The Neumann gap of a polyomino of 18 squares

· A B C D ·
· E F G H ·
I J K L M N
O · P Q · ·
· · R · · ·

With ∂ψ/∂n = 0 on the boundary of these 18 unit squares, the continuum −∇² has λ₁ = 0. Bound λ₂. Where is its eigenfunction steepest?

Bounds are rounded outwards (lower ones down, upper ones up). Widths come from the printed bounds.

Let m be the mean of ψ on a square. Over adjacent pairs, Σ(m − m′)² ≤ ∫|∇ψ|², and the variance within the squares is at most ∫|∇ψ|²/π². Adding the variances between and within them gives 1/λ₂ ≤ 1/a + 1/π², where a is the gap of the squares' graph Laplacian.

Dropping AE, CG, DH, JK, KL, LM and PQ leaves a tree. Join every pair of squares by its path. By Cauchy–Schwarz, 18/a is at most the largest total length of the paths through one link.

link | smaller side | sizes | each side's summed distances to it | total length
FG | GHLMNQ | 6, 12 | 9, 24 | 6×12 + 12×9 + 6×24 = 324
EF | EIJO | 4, 14 | 6, 29 | 4×14 + 14×6 + 4×29 = 256
BF | ABCD | 4, 14 | 4, 31 | 4×14 + 14×4 + 4×31 = 236
EJ | IJO | 3, 15 | 3, 43 | 3×15 + 15×3 + 3×43 = 219
GH | HMN | 3, 15 | 3, 39 | 3×15 + 15×3 + 3×39 = 207
FK | KPR | 3, 15 | 3, 33 | 3×15 + 15×3 + 3×33 = 189
IJ | IO | 2, 16 | 1, 58 | 2×16 + 16×1 + 2×58 = 164
HM | MN | 2, 16 | 1, 54 | 2×16 + 16×1 + 2×54 = 156
KP | PR | 2, 16 | 1, 48 | 2×16 + 16×1 + 2×48 = 144
BC | CD | 2, 16 | 1, 46 | 2×16 + 16×1 + 2×46 = 140
GL | LQ | 2, 16 | 1, 42 | 2×16 + 16×1 + 2×42 = 132
IO | O | 1, 17 | 0, 74 | 17 + 74 = 91
MN | N | 1, 17 | 0, 70 | 17 + 70 = 87
PR | R | 1, 17 | 0, 64 | 17 + 64 = 81
CD | D | 1, 17 | 0, 62 | 17 + 62 = 79
LQ | Q | 1, 17 | 0, 58 | 17 + 58 = 75
AB | A | 1, 17 | 0, 48 | 17 + 48 = 65

So a ≥ 1/18 and λ₂ ≥ 0.0552. The full Laplacian has the diagonal (2, 3, 3, 2, 3, 4, 4, 3, 2, 3, 4, 4, 3, 1, 1, 3, 2, 1). With 0.248 taken off it, the pivots are 1.75, 2.18, 2.29, 1.32, 1.99, 2.28, 2.34, 1.05, 1.75, 1.23, 0.892, −2.18, 7.84, 0.625, 0.030, 2.59, 0.365, 0.060. Only L's is negative, so a > 0.248 and λ₂ ≥ 0.241. From above, try a bilinear ψ with these corner values:

  ·   3   2  −3  −7  −9   ·
  ·   5   3  −2  −7  −9   ·
 20  12   5  −2  −7 −11 −14
 22  18   3  −2  −6 −12 −14
 23  24  −2  −3  −4   ·   ·
  ·   ·  −3  −3   ·   ·   ·

Summed from A to R, ∫|∇ψ|² = (28 + 156 + 124 + 24 + 268 + 226 + 150 + 64 + 328 + 814 + 226 + 124 + 154 + 40 + 112 + 124 + 48 + 4)/6 = 1507/3, ∫ψ² = (394 + 78 + 874 + 2316 + 1534 + 148 + 804 + 2632 + 11824 + 3640 + 148 + 712 + 2992 + 5872 + 17080 + 94 + 528 + 274)/36 = 12986/9 and ∫ψ = 3/2. Without its mean, ψ gives λ₂ ≤ 0.349. On triangles of diameter h, Crouzeix–Raviart elements with Liu's correction, and conforming linear ones, give these lower and upper bounds:

h | edges | lower | upper | width/upper | time
1 | 120 | 0.275 | 0.352 | 22% | 7 ms
1/2 | 456 | 0.296 | 0.327 | 9.5% | 10 ms
1/4 | 1776 | 0.305 | 0.317 | 3.8% | 30 ms
1/8 | 7008 | 0.3086 | 0.3132 | 1.5% | 0.3 s (also bounding λ₃ to λ₆)

As the last mesh also gives λ₃ ≥ 0.468, the level is simple. An accurate trial state spends these percentages of its kinetic energy in each square, uncertified:

 ·  1  4  3  1  ·
 ·  9  6  4  2  ·
14 27 10  5  4  1
 5  ·  3  1  ·  ·
 ·  · <1  ·  ·  ·

I, J and K take 51% of it, on 17% of the area.